Delsarte–Yudin bounds for 60 particles on the sphere S⁵ with the long-range repulsion −r^(3/2)

N = 60 classical particles lie on the unit sphere in ℝ⁶, and r is the chord between two. The energy E sums −r^(3/2) over all 1770 pairs, and E₀ is its minimum.

Bounds are rounded outwards (lower ones down, upper ones up). Gaps come from the printed bounds.

With t = x·y = 1 − r²/2, a pair has f(t) = −(2 − 2t)^(3/4). The zonal polynomials of S⁵ are P₁ = t, P₂ = (6t² − 1)/5, P₃ = (8t³ − 3t)/5, P₄ = (80t⁴ − 48t² + 3)/35, P₅ = (24t⁵ − 20t³ + 3t)/7, P₆ = (112t⁶ − 120t⁴ + 30t² − 1)/21, … By the addition theorem, each structure factor S_k = 1 + (1/30) Σ_pairs P_k(t) is a sum of squares. For h = Σ c_k P_k,
E = 1800 c₀ − 30 h(1) + Σ_pairs (f − h) + 30 Σ_(k≥1) c_k S_k,
so E₀ ≥ 1800 c₀ − 30 h(1) if h ≤ f and c₁, c₂, … ≥ 0.

Where should h touch f? The uniform moments are ⟨t^j⟩ = 0, 1/6, 0, 1/16, 0, 1/32, … If S₁ to S_m vanished, a particle's 59 partners would have Σ t^j = 60⟨t^j⟩ − 1 = −1, 9, −1, 11/4, −1, 7/8, … up to j = m. Rule m, the Gauss or Radau quadrature for these sums, puts w partners at each root t of a polynomial. As f's derivatives are nonnegative, its Hermite interpolant there is an h ≤ f. Each has c_k ≥ 0, and proves E₀ ≥ 30 Σ w f. The last column is the rule's own 1 + Σ w P_(m+1)(t), which no real configuration can make negative. All entries are calculated from the unrounded t and w.
m | polynomial | t (w) | f(t) | lower bound | S_(m+1)
1 | 59t + 1 | −0.017 (59) | −1.703 | −3014.6 | −11
2 | (t + 1)(29t − 4) | −1 (8.03), 4/29 (50.97) | −2.828, −1.505 | −2982.2 | −11
3 | 53t² + 5t − 8 | −0.439 (27.22), 0.344 (31.78) | −2.209, −1.226 | −2972.50 | −3.0
4 | (t + 1)(32t² − 3t − 4) | −1 (1.77), −0.310 (31.29), 0.404 (25.94) | −2.828, −2.059, −1.141 | −2971.493 | −2.0
5 | 88t³ + 40t² − 23t − 5 | −0.710 (7.49), −0.183 (29.4), 0.438 (22.11) | −2.515, −1.907, −1.091 | −2971.2445 | 1.3
At m = 6, the rule has a root outside (−1, 1). Rule 5 has S₇ = 3.3, S₈ = 0.62, S₉ = −0.64, S₁₀ = 1.3, S₁₁ = 1.4.

For an explicit h of degree 5, round the nodes to −0.7, −0.7, −0.2, −0.2, 0.4, 0.4 (doubled where h is tangent). Calculated unrounded and shown to 7 decimals, f's divided differences are
order 0: −2.5038551, −2.5038551, −1.9282282, −1.9282282, −1.1465314, −1.1465314
order 1: 1.1046419, 1.1512537, 1.2051426, 1.3028281, 1.4331642
order 2: 0.0932236, 0.1077778, 0.1628091, 0.2172268
order 3: 0.0291084, 0.0500285, 0.0906962
order 4: 0.0190183, 0.0369707
order 5: 0.0163204
h = −2.5038551 + 1.1046419(t + 0.7) + 0.0932236(t + 0.7)² + 0.0291084(t + 0.7)²(t + 0.2) + 0.0190183(t + 0.7)²(t + 0.2)² + 0.0163204(t + 0.7)²(t + 0.2)²(t − 0.4)
= −1.6818287 + 1.2610358t + 0.157524t² + 0.0693798t³ + 0.0418668t⁴ + 0.0163204t⁵
= −1.6529581 + 1.2901133 P₁ + 0.1522034 P₂ + 0.0518626 P₃ + 0.0183167 P₄ + 0.0047601 P₅.
Here f − h = (t + 0.7)²(t + 0.2)²(t − 0.4)² f⁽⁶⁾(ξ)/720 ≥ 0, h(1) = −0.135702 and E₀ ≥ −2971.254.

Rule 5 violates S₉ ≥ 0. Linear programs go further, with h ≤ f proved in interval arithmetic.
degree | k > 5 held at S_k ≈ 0 | nearest shells t (w) with w ≥ 0.01, uncertified | lower bound | next S_k ≤ −0.002 (k ≤ 20) | seconds
9 | 9 | −0.369 (10.2), −0.119 (21.82), 0.443 (21.45) | −2971.2322 | – | 0.07

The best of 443 numerical descents has, numerically, 20 kinds of site, with t from −0.914 to 0.566. Its verified energy gives −2971.2322 ≤ E₀ ≤ −2971.1729. Random positions average −2924.60, so the correlation energy (the amount that the upper bound saves) is 46.57. Relative to the correlation energy, the gap is 93% at degree 1, 24% at 2, 2.8% at 3, 0.69% at 4, 0.15% at 5 and 0.13% at 9.

Of the remaining gap of 0.0593, Σ (f − h) supplies 48.3% (all shares are uncertified, and from unrounded values). Here the trial's pairs are assigned to the relaxed optimum's nearest shell in t:
r | partners, relaxed | partners, trial | share of gap
1.056 | 21.5 | 22.3 | 35.6%
1.496 | 21.8 | 17.8 | 3.5%
1.655 | 10.2 | 13.8 | 0.8%
1.870 | 5.52 | 5.1 | 8.4%
The S_k supply 51.7%. Forbidding P_k at degree 9 adds the last column to the relative gap. A 0 means zero within the solvers' tolerance.
k | c_k | relaxed S_k | trial S_k | share of gap | loss
1 | 1.29 | 0 | 1.4×10⁻¹¹ | under 0.1% | 2500%
2 | 0.153 | 0 | 1.6×10⁻⁵ | 0.1% | 80%
3 | 0.0532 | 0 | 0.00028 | 0.8% | 19%
4 | 0.0196 | 0 | 0.0036 | 3.6% | 2.6%
5 | 0.00563 | 0 | 0.095 | 27.0% | 0.49%
6 | 0 | 1.5 | 1.9 | 0% | 0
7 | 0 | 2.9 | 2.1 | 0% | 0
8 | 0 | 0.64 | 0.60 | 0% | 0
9 | 0.000716 | 0 | 0.56 | 20.2% | 0.026%

No slack term can exceed the gap, so a ground state has every r ≥ 0.28 (by interval bounds on the last f − h; the trial's least is 0.932) and S₁ ≤ 0.0593/(30c₁) ≤ 0.0016, or |Σx| ≤ 0.31.